Diffusion coefficient of an exclusion process whose hops depend on four neighbours

Each site of an infinite chain is empty (0) or holds a particle (1). Strings of adjacent sites change at these rates:
001000 ⇌ 000100: 2 both ways
001001 ⇌ 000101: 1 both ways
001010 ⇌ 000110: 1 both ways
001011 ⇌ 000111: 3 both ways
011000 ⇌ 010100: 1 both ways
011001 ⇌ 010101: 1 both ways
011010 ⇌ 010110: 1 both ways
011011 ⇌ 010111: 1 both ways
101000 ⇌ 100100: 1 both ways
101001 ⇌ 100101: 1 both ways
101010 ⇌ 100110: 1 both ways
101011 ⇌ 100111: 1 both ways
111000 ⇌ 110100: 3 both ways
111001 ⇌ 110101: 1 both ways
111010 ⇌ 110110: 1 both ways
111011 ⇌ 110111: 1 both ways
In equilibrium the sites are independent, and 0, 1 have probabilities 1/4, 3/4. Particles are conserved, so there is no gap: if nothing else is conserved, hydrodynamics predicts that a wave of small wave number k relaxes at the rate Dk². Bound the Green–Kubo coefficient D.

Bounds are rounded outwards (lower ones down, upper ones up). Percentages come from the printed bounds, and the one after “at least” is rounded down.

The density is 3/4, and the particle number's variance per site is χ = 3/16. By the Varadhan–Spohn formula, Dχ is the infimum of ΣPc(d + δG)². The sum is over the forward moves, of probability P, rate c and particle displacement d, and δG is the change in any weighted count G of local patterns. G = 0 gives Dχ ≤ (3/4096)(2) + (9/4096) + (9/4096) + (27/4096)(3) + (9/4096) + (27/4096) + (27/4096) + (81/4096) + (9/4096) + (27/4096) + (27/4096) + (81/4096) + (27/4096)(3) + (81/4096) + (81/4096) + (243/4096) = 879/4096, so D ≤ 293/256.

Upper bounds. Let N count a pattern, with * for any site. Scaling one count optimally removes b²/A, where b = ΣPc·d·δG and A = ΣPc·δG². For G = N(1*11) − N(11*1), the flux Pc, in units of 1/32768, splits by (d, δG) as (1, −1): 1809, (1, 0): 4413, (1, 1): 675, (1, 2): 135. The distinct gains from a pattern of up to 5 sites that contains no 0, alone or less its mirror image:
G | b | A | D ≤
N(1*11) | −27/2048 | 81/1024 | 1.133
N(1**11) | −297/65536 | 0.1541 | 1.144
N(1*111) | −405/32768 | 0.09146 | 1.136
N(1*11) − N(11*1) | −27/1024 | 189/2048 | 1.105
N(1**11) − N(11**1) | −297/32768 | 0.06576 | 1.138
N(1*111) − N(111*1) | −405/16384 | 0.08652 | 1.107
Together, N(1*11) − N(11*1) and N(1**11) − N(11**1) have A = [[189/2048,−27/8192], [−27/8192,34479/524288]] and b = (−27/1024, −297/32768). The weights −A⁻¹b = (0.291, 0.152) remove b·A⁻¹b, and give D ≤ 1.097.

Lower bounds. Take other reversible rates a, of either sign, on the same moves, such that forward minus backward rates in a window equal h(window less its last site) − h(window less its first). Then ΣPa·δG = 0 for every G, and Cauchy–Schwarz gives Dχ ≥ (ΣPad)²/Σ(Pa²/c).
With each rule padded to 6 sites, take a = 7 for 001000→000100, 6 for 001001→000101, 5 for 001010→000110, 5 for 001011→000111, 5 for 011000→010100, 4 for 011001→010101, 4 for 011010→010110, 4 for 011011→010111, 6 for 101000→100100, 5 for 101001→100101, 4 for 101010→100110, 4 for 101011→100111, 5 for 111000→110100, 4 for 111001→110101, 4 for 111010→110110, 4 for 111011→110111. Then h = 7[**1**] − [**1*1] − 2[**11*] + [**111] + [*1**1] + [*1*1*] − [*1*11] − 2[*11**] + [*111*] + [1**1*] − [1*1**] − [11*1*] + [111**], where brackets test a pattern. So Dχ ≥ (201/256)²/(3.092), and D ≥ 1.063.

Optimizing over all patterns, or all such rates, within a window:
sites | independent choices of a | D ≥ | D ≤ | seconds
2 | – | – | 1.145 | <0.01
3 | – | – | 1.145 | <0.01
4 | – | – | 1.105 | <0.01
5 | – | – | 1.097 | 0.01
6 | 4 | 1.064 | 1.088 | 0.05
7 | – | – | 1.0863 | 0.2
8 | 10 | 1.070 | 1.0861 | 0.8
10 | 32 | 1.0768 | – | 2

So 1.0768 ≤ D ≤ 1.0861, a width of 0.86% of the upper bound. The uncorrelated estimate G = 0 is too high by at least 5.3%. With the same rates at other densities (a on 8 sites, G on 7):
density | bound from G = 0 | D ≥ | D ≤
1/4 | 1.458 | 1.368 | 1.396
1/2 | 1.313 | 1.164 | 1.201
9/10 | 1.033 | 1.018 | 1.021
27/28 | 1.005 | 1.003 | 1.004